Ground-state phase diagram of the Blume–Capel model on the close-packed bilayer

The infinite close-packed bilayer consists of the integer points (x, y, z) with z = 0 or 1 and x − y ≡ z mod 3, with metric R² = x² + xy + y² + 2z². Each site has a spin S = 0 or ±1, and H = Σ J SᵢSⱼ + Σ D Sᵢ², counting each pair once, with couplings labelled by symmetry class.

class | R² | example | pairs per site
1 | 3 | (0,0,0) to (1,1,0), Δz = 0 | 3
1′ | 3 | (0,0,0) to (1,0,1), Δz = ±1 | 3/2

Bound the ground-state energy per site, E₀, for all real J₁, J₁′ and D.

With spatial averages Q = ⟨S²⟩ and C = ⟨SᵢSⱼ⟩, the energy per site is E = DQ + 3J₁C₁ + (3/2)J₁′C₁′. An inequality that holds in every state of a small cluster can be averaged over all the cluster's symmetry images. That makes it a linear constraint on these moments in any configuration, periodic or not. Below, a, b, c, … are the values on a cluster's sites, in order, and brackets give the classes of their pairs.

On the pair a (0,0,0), b (1,1,0) [in class 1], the integer N = b−a has ⟨N⟩ = 0 and ⟨N²⟩ = 2Q − 2C₁, so N(N−1) ≥ 0 gives L₁ = Q − C₁ ≥ 0.
On the equilateral triangle a (0,0,0), b (1,1,0), c (−1,2,0) [all pairs in class 1], ab + ac + bc ≥ −1 in all 3³ states, so L₂ = 1 + 3C₁ ≥ 0.
On the regular tetrahedron a (2,−1,0), b (0,0,0), c (1,1,0), d (1,0,1) [ab, ac, bc in class 1; ad, bd, cd in 1′], a² + b² + c² + 2ab + 2ac − ad + 2bc − bd − cd ≥ 0 in all 3⁴ states, so L₃ = Q + 2C₁ − C₁′ ≥ 0.
On the sites of L₃, a² + b² + c² + 2ab + 2ac + ad + 2bc + bd + cd ≥ 0 in all 3⁴ states, so L₄ = Q + 2C₁ + C₁′ ≥ 0.
On the regular tetrahedron a (2,−1,0), b (0,0,0), c (1,1,0), d (1,0,1), add these lines, whose means follow the arrows:
  6d² + a² + b² + c² → 9Q
  2(ab + ac + bc) → 6C₁
  −5(ad + bd + cd) → −15C₁′
Over 3⁴ states the least sum is 0, so L₅ = 3Q + 2C₁ − 5C₁′ ≥ 0.
On the sites of L₅, add:
  6d² + a² + b² + c² → 9Q
  2(ab + ac + bc) → 6C₁
  5(ad + bd + cd) → 15C₁′
Over 3⁴ states the least sum is 0, so L₆ = 3Q + 2C₁ + 5C₁′ ≥ 0.
On the sites of L₃, 2d² + ab + ac − 2ad + bc − 2bd − 2cd ≥ −1 in all 3⁴ states, so L₇ = 1 + 2Q + 3C₁ − 6C₁′ ≥ 0.
On the sites of L₃, 2d² + ab + ac + 2ad + bc + 2bd + 2cd ≥ −1 in all 3⁴ states, so L₈ = 1 + 2Q + 3C₁ + 6C₁′ ≥ 0.
On the sites of L₅, add:
  2d² + a² + b² + c² → 5Q
  2(ab + ac + bc) → 6C₁
  −3(ad + bd + cd) → −9C₁′
Over 3⁴ states the least sum is 0, so L₉ = 5Q + 6C₁ − 9C₁′ ≥ 0.
On the sites of L₅, add:
  2d² + a² + b² + c² → 5Q
  2(ab + ac + bc) → 6C₁
  3(ad + bd + cd) → 9C₁′
Over 3⁴ states the least sum is 0, so L₁₀ = 5Q + 6C₁ + 9C₁′ ≥ 0.

These, with the obvious 1 − Q ≥ 0, enclose a polytope with 8 vertices. As E is linear, its least value at a vertex bounds E₀ from below.

vertex | k with Lₖ = 0 | Q | C₁ | C₁′ | E
I | 1, 5, 7 | 1 | 1 | 1 | (6J₁ + 3J₁′ + 2D)/2
II | 1, 6, 8 | 1 | 1 | −1 | (6J₁ − 3J₁′ + 2D)/2
III | 1, 3, 4, 5, 6, 9, 10 | 0 | 0 | 0 | 0
IV | 2, 3, 7, 9 | 1 | −1/3 | 1/3 | (J₁′ + 2D − 2J₁)/2
V | 2, 4, 8, 10 | 1 | −1/3 | −1/3 | (2D − 2J₁ − J₁′)/2
VI | 2, 3, 4 | 2/3 | −1/3 | 0 | (2D − 3J₁)/3
VII | 5, 7, 9 | 2/3 | 1/9 | 4/9 | (J₁ + 2J₁′ + 2D)/3
VIII | 6, 8, 10 | 2/3 | 1/9 | −4/9 | (J₁ − 2J₁′ + 2D)/3

Periodic structures realize these:
I: S = −1 everywhere.
II: S = −1 where z ≡ 1 mod 2; otherwise S = +1 (2-site cell).
III: S = 0 everywhere.
IV: S = −1 where x + y + z ≡ 0 mod 2; otherwise S = +1 (4-site cell).
V: S = −1 where x + y ≡ 0 mod 2; otherwise S = +1 (4-site cell).
VI: S = −1 where x + y ≡ 0 mod 3; S = +1 for 1; otherwise S = 0 (6-site cell).
VII: S = −1 where x + y ≡ 0, 1 mod 6; S = +1 for 3, 4; otherwise S = 0 (12-site cell).
VIII: S = −1 where 3x + y − z ≡ 0, 1 mod 6; S = +1 for 3, 4; otherwise S = 0 (12-site cell).

As all 8 are realized, the bound is always exact. A realized vertex is a ground state wherever no adjacent vertex (in brackets) is lower, for example:
II: J₁′ ≥ 0 (I), 3J₁′ ≥ 6J₁ + 2D (III), J₁′ ≥ 4J₁ (V), 5J₁′ ≥ 16J₁ + 2D (VIII).
III: 6J₁ + 3J₁′ + 2D ≥ 0 (I), 6J₁ + 2D ≥ 3J₁′ (II), J₁′ + 2D ≥ 2J₁ (IV), 2D ≥ 2J₁ + J₁′ (V), 2D ≥ 3J₁ (VI), J₁ + 2J₁′ + 2D ≥ 0 (VII), J₁ + 2D ≥ 2J₁′ (VIII).
IV: 4J₁ + J₁′ ≥ 0 (I), 2J₁ ≥ J₁′ + 2D (III), J₁′ ≤ 0 (V), 3J₁′ + 2D ≤ 0 (VI), 8J₁ + J₁′ ≥ 2D (VII).
V: 4J₁ ≥ J₁′ (II), 2J₁ + J₁′ ≥ 2D (III), J₁′ ≥ 0 (IV), 3J₁′ ≥ 2D (VI), 8J₁ ≥ J₁′ + 2D (VIII).
VI: 3J₁ ≥ 2D (III), 3J₁′ + 2D ≥ 0 (IV), 2D ≥ 3J₁′ (V).
VII: 16J₁ + 5J₁′ + 2D ≥ 0 (I), J₁ + 2J₁′ + 2D ≤ 0 (III), 2D ≥ 8J₁ + J₁′ (IV).
VIII: 16J₁ + 2D ≥ 5J₁′ (II), 2J₁′ ≥ J₁ + 2D (III), J₁′ + 2D ≥ 8J₁ (V).

The last table starts from the box in which each moment has its own range, and admits the Lₖ by cluster size. It counts the region's vertices and those that a structure realizes. The searches whose results were kept took 0.09 s, with candidate clusters and inequalities already listed.

inequalities | vertices | realized | relative volume
none | 8 | 2 | 6.35
up to 2 sites | 8 | 2 | 4.76
up to 3 sites | 8 | 2 | 2.65
up to 4 sites | 8 | 8 | 1.00